Densest packings on the simple cubic lattice that avoid given separations

The infinite simple cubic lattice consists of the integer points (x, y, z), with metric R² = x² + y² + z². Each site has an occupation n = 0 or 1. Pairs fall into symmetry classes, and no two particles may form a pair of an excluded class.

class | R² | example | pairs per site
1 | 1 | (0,0,0) to (1,0,0) | 3
5 | 5 | (0,0,0) to (2,1,0) | 12
6 | 6 | (0,0,0) to (2,1,1) | 12
7 | 8 | (0,0,0) to (2,2,0) | 6

Bound the greatest density θ of this hard-core gas, over all configurations, when the excluded classes are {5}, {1, 5}, {1, 5, 6} or {1, 5, 6, 7}.

An inequality that holds in every state of a small cluster can be averaged over all the cluster's symmetry images. That makes it a linear constraint on θ = ⟨n⟩ in any configuration, periodic or not. Below, a, b, c, … are the values on a cluster's sites, in order, and brackets give the classes of their pairs.

Excluding {5}.
On the pair a (0,0,0), b (2,1,0) [excluded], ⟨(1−a)(1−b)⟩ = 1 − 2θ ≥ 0. Hence θ ≤ 1/2.
With particles only where x + y + z ≡ 0 mod 2 (2-site cell, rock-salt order), θ = 1/2 is attained.

Excluding {1, 5}. The bound θ ≤ 1/2 still holds.
With the same packing, θ = 1/2 is attained.

Excluding {1, 5, 6}.
On the right triangle a (0,0,0), b (2,1,0), c (0,0,1) [all pairs excluded], only one particle fits, so 1 − 3θ ≥ 0. Hence θ ≤ 1/3.
On the rectangle a (0,0,0), b (2,1,0), c (0,0,1), d (2,1,1) [all pairs excluded], only one particle fits, so 1 − 4θ ≥ 0. Hence θ ≤ 1/4.
With particles only at (0,0,0), with periods (1,1,1), (1,−1,1), (−1,1,1) (4-site cell, space group Im-3m), θ = 1/4 is attained.

Excluding {1, 5, 6, 7}.
On a (0,0,0), b (1,0,0), c (2,0,0), d (0,1,0), e (1,1,0), f (2,1,0), g (0,2,0), k (2,2,0), l (0,0,1), m (2,0,1), o (0,1,1), p (2,1,1), r (0,2,1), s (1,2,1), t (2,2,1), u (0,0,2), v (2,0,2), w (0,1,2), β (2,1,2), γ (1,2,2), add these lines, whose means follow the arrows:
  4e − (d + f + g + k + l + m + r + t + u + v + w + β) − 2(b + s + γ) → −14θ
  bd + bf + bl + bm + dr + ft + gs + ks + lw + mβ + rγ + tγ + wγ + βγ − (eg + ek + eo + ep + ou + pv) − 2es − 3(ae + ce) → 0, in a further class 2, with R² = 2
  ds + fs + sw + sβ − 2(er + et) → 0, in a further class 3, with R² = 3
Over 178 allowed states the least sum is −2, so 1 − 7θ ≥ 0. Hence θ ≤ 1/7.
With particles only at (0,0,0), (3,3,0), (1,1,1), (2,2,1), (2,1,2), (1,2,2), (3,0,3), (0,3,3), with periods (4,0,0), (0,4,0), (0,0,4) (64-site cell, space group Pn-3m), θ = 1/8, which is 1/56 short.

excluded classes | sites in the largest cluster that the bound uses | upper bound | packing's density | gap relative to that density
{5} | 2 | 1/2 | 1/2 | 0
{1, 5} | 2 | 1/2 | 1/2 | 0
{1, 5, 6} | 4 | 1/4 | 1/4 | 0
{1, 5, 6, 7} | 20 | 1/7 | 1/8 | 14%